The anatomy of a DQG certificate for triplet LiN, (6e, 8o)

The bond length is set to 1.85 Å. H is the Coulomb Hamiltonian of 6 electrons in the 8 natural orbitals of a ³A₂ CASSCF/cc-pVDZ solution, with 2 inner orbitals (2 a₁) kept full. This finite model is defined by its integrals in double precision, and its lower bounds say nothing about the continuum.

Orbitals (C2v labels; outer means beyond the valence shells):
1 (a₁): N 2sσ
2 (a₁): N 2pσ
3 (b₁), 4 (b₂): N 2pπ
5 (a₁): outer N pσ
6 (a₁): partly outer N sσ
7 (b₁), 8 (b₂): partly outer N pπ

The determinant Φ with occupations |22110000⟩ and unpaired spins up lies at −61.8102 hartree. E is H's lowest triplet eigenvalue, in millihartree (mEh) from there, and −E will be called the correlation energy. Which spin and symmetry blocks of the D, Q and G conditions carry the lower bound, and which squares hold its slack?

Energy bounds are rounded outwards (lower ones down, upper ones up). The gaps and percentages that follow come from the printed numbers, except the channels' shares in Φ and Ψ, which are rounded to add up to 100%.

⟨H⟩ is linear in the one- and two-electron density matrices (the moments), so its minimum under conditions that every state obeys is a lower bound, here certified in interval arithmetic. The minimizing moments are called the optimum. With annihilators a, occupations n = a†a and their total N, ⟨B†B⟩ ≥ 0 for any linear combination B of monomials aa (D), a†a† (Q) or a†a (G). For aaa (T1) or a†aa (T2), the three-electron terms cancel in ⟨B†B + BB†⟩ ≥ 0. T2′ is ⟨B†B + CC†⟩ ≥ 0, where C is of type a†aa and B adds single annihilators to it. The moments are averaged over the triplet (Φ's and Ψ's below, too), and obey the sum rules ⟨S²⟩ = 2 and ⟨X(N − 6)⟩ = 0 for X = 1 or a†a. So the 6 electrons form 5 singlet and 10 triplet pairs, and the 10 holes 14 and 31. The singlet operators are P(p,q) = (a_p↑a_q↓ + a_q↑a_p↓)/√2, P(p,p) = a_p↑a_p↓ and C(p,q) = (a†_p↑a_q↑ + a†_p↓a_q↓)/√2, and the triplets are represented by R(p,q) = a_p↑a_q↑ and M(p,q) = a†_p↑a_q↓. Each condition thus splits into a singlet and a triplet channel, which are matrices with a row for each operator.

Full CI (384 ³A₂ functions) gives a state Ψ with the leading weights |22110000⟩ 0.964, |20112000⟩ 0.0063, |21011010⟩ 0.0052, |21101001⟩ 0.0052, |11111100⟩ 0.0042, |12010110⟩ 0.0023 and occupations 1.981, 1.968, 0.991, 0.991, 0.031, 0.014, 0.012, 0.012. Another triplet lies only about 17 mEh higher, so an optimum may resemble a mixture of states more than Ψ. Ψ proves E ≤ −73.002 and is numerically exact, so a lower bound's gap to that is its own slack. DQG gives E ≥ −98.2 in 0.09 s, a gap of 25.198 mEh, or 35% of the correlation energy.

The multipliers found write H − L = Σ w B†B, with L the bound and w ≥ 0 in mEh, up to the sum rules and the spin average. So in Φ the squares add up to −L = 98.2 mEh. These are the largest, with the leading terms of each normalized B (all such details are uncertified).
block | terms of B that annihilate Φ | its other terms | w | ⟨B†B⟩ in Φ | product
G singlet A₁ | 0.53 C(1,6) + 0.48 C(2,5) − 0.43 C(3,7) + … | −0.13 C(7,3) − 0.13 C(8,4) + 0.13 C(5,2) + 0.08 C(6,1) + 0.06 C(1,1) + … | 1470 | 0.039 | 57.3
Q singlet A₁ | 0.89 P†(1,1) + 0.24 P†(2,2) + 0.24 P†(3,3) + … | −0.08 P†(3,7) − 0.08 P†(4,8) + 0.05 P†(5,5) + 0.03 P†(6,6) + 0.03 P†(7,7) + … | 467 | 0.011 | 5.14
G triplet A₁ | 0.63 M(2,5) + 0.54 M(1,6) − 0.33 M(1,2) + … | −0.07 M(5,2) + 0.05 M(7,3) + 0.05 M(8,4) − 0.04 M(3,3) − 0.04 M(4,4) + … | 357 | 0.011 | 3.93
D singlet A₁ | 0.64 P(6,6) + 0.45 P(7,7) + 0.45 P(8,8) + … | 0.07 P(1,1) + 0.06 P(2,2) − 0.02 P(1,2) | 444 | 0.0084 | 3.73
That is 71% of the sum.

In Ψ they add up to the gap, and the bound would be exact if every B annihilated Ψ. These are the largest there.
block | terms of B that annihilate Φ | its other terms | w | ⟨B†B⟩ in Ψ | product
G triplet A₁ | 0.51 M(6,6) + 0.36 M(7,7) + 0.36 M(8,8) + … | −0.02 M(6,1) + 0.02 M(5,1) + 0.01 M(6,2) − 0.01 M(7,3) − 0.01 M(8,4) | 848 | 0.0031 | 2.63
G singlet A₁ | 0.53 C(1,6) + 0.48 C(2,5) − 0.43 C(3,7) + … | −0.13 C(7,3) − 0.13 C(8,4) + 0.13 C(5,2) + 0.08 C(6,1) + 0.06 C(1,1) + … | 1470 | 0.0017 | 2.50
G triplet A₁ | 0.86 M(1,1) − 0.29 M(2,5) − 0.16 M(7,7) + … | 0.03 M(5,2) + 0.02 M(6,1) + 0.01 M(3,3) + 0.01 M(4,4) | 447 | 0.0051 | 2.28
Q singlet A₁ | 0.89 P†(1,1) + 0.24 P†(2,2) + 0.24 P†(3,3) + … | −0.08 P†(3,7) − 0.08 P†(4,8) + 0.05 P†(5,5) + 0.03 P†(6,6) + 0.03 P†(7,7) + … | 467 | 0.0032 | 1.49
That is 35% of the sum.

Each channel's share of those two sums, over all its squares before rounding, and the bound without it:
channel | rows | in Φ | in Ψ | E ≥ without it | factor on the gap
D singlet | 36 | 16% | 14% | −114.9 | ×1.66
D triplet | 28 | 2% | 18% | −126.4 | ×2.12
Q singlet | 36 | 6% | 8% | −143.2 | ×2.79
Q triplet | 28 | < 1% | < 1% | −98.2 | ×1.00
G singlet | 64 | 69% | 33% | −421 | ×13.8
G triplet | 64 | 7% | 27% | −113.9 | ×1.62

Without the G singlet, the optimum violates G, for example on orbitals 1 [N 2sσ] and 3 [N 2pπ]. For B = a†₁↑a₃↑, B†B = (1−n₁↑)n₃↑ = n₃↑ − n₁↑n₃↑ has the mean 0.005 in Ψ, but −0.019 in that optimum.

Without the Q singlet, the optimum violates Q, for example on orbitals 2 [N 2pσ] and 3 [N 2pπ]. Take B₁ = a†₃↑a†₃↓ and B₂ = a†₂↑a†₂↓.
rounded mean of | Ψ | optimum
B₁†B₁ = (1−n₃↑)(1−n₃↓) = 1 − n₃↑ − n₃↓ + n₃↑n₃↓ | 0.010 | −0.021
B₂†B₂ = (1−n₂↑)(1−n₂↓) = 1 − n₂↑ − n₂↓ + n₂↑n₂↓ | 0.007 | −0.045
B₁†B₂ = a₃↓a₃↑a†₂↑a†₂↓ = a†₂↑a†₂↓a₃↓a₃↑ | 0.000 | −0.194
The last column's −0.045 for B₂ is already impossible, and the cross term makes it worse. For B = B₁ + B₂, ⟨B†B⟩ = −0.021 − 0.045 − 2×0.194 = −0.454, against 0.017 in Ψ.

Without the D triplet, the optimum violates D, for example on orbitals 2 [N 2pσ] and 5 [outer N pσ]. For B = a₅↑a₂↑, B†B = n₂↑n₅↑ has the mean 0.001 in Ψ, but −0.015 in that optimum.

Without the D singlet, the optimum violates D, for example on orbitals 4 [N 2pπ] and 8 [partly outer N pπ]. Take B₁ = a₄↓a₄↑ and B₂ = a₈↓a₈↑.
rounded mean of | Ψ | optimum
B₁†B₁ = n₄↑n₄↓ | 0.001 | 0.081
B₂†B₂ = n₈↑n₈↓ | 0.000 | −0.006
B₁†B₂ = a†₄↑a†₄↓a₈↓a₈↑ | 0.000 | −0.060
The last column's −0.006 for B₂ is already impossible, and the cross term makes it worse. For B = B₁ + B₂, ⟨B†B⟩ = 0.081 − 0.006 − 2×0.060 = −0.045, against 0.001 in Ψ.

Without the G triplet, the optimum violates G, for example on orbital 1 [N 2sσ]. For B = a†₁↑a₁↓, B†B = (1−n₁↑)n₁↓ = n₁↓ − n₁↑n₁↓ has the mean 0.006 in Ψ, but −0.039 in that optimum.

Dropping a single symmetry block of G gives these lower bounds, and factors on the gap.
symmetry | rows | singlet | triplet
A₁ | 24 | −406 (×13.2) | −113.6 (×1.61)
A₂ | 8 | −98.7 (×1.02) | −98.2 (×1.00)
B₁ | 16 | −104.0 (×1.23) | −98.3 (×1.00)
B₂ | 16 | −104.0 (×1.23) | −98.3 (×1.00)

Adding three-index channels to DQG, one at a time:
added | rows | E ≥ | gap closed | seconds
T1 doublet | 168 | −92.17 | 24% | 0.2
T1 quartet | 56 | −98.1 | 0.4% | 0.1
T2′ doublet | 520 | −74.176 | 95% | 1.1
T2′ quartet | 224 | −91.20 | 28% | 0.2
all four | 968 | −74.092 | 96% | 1.4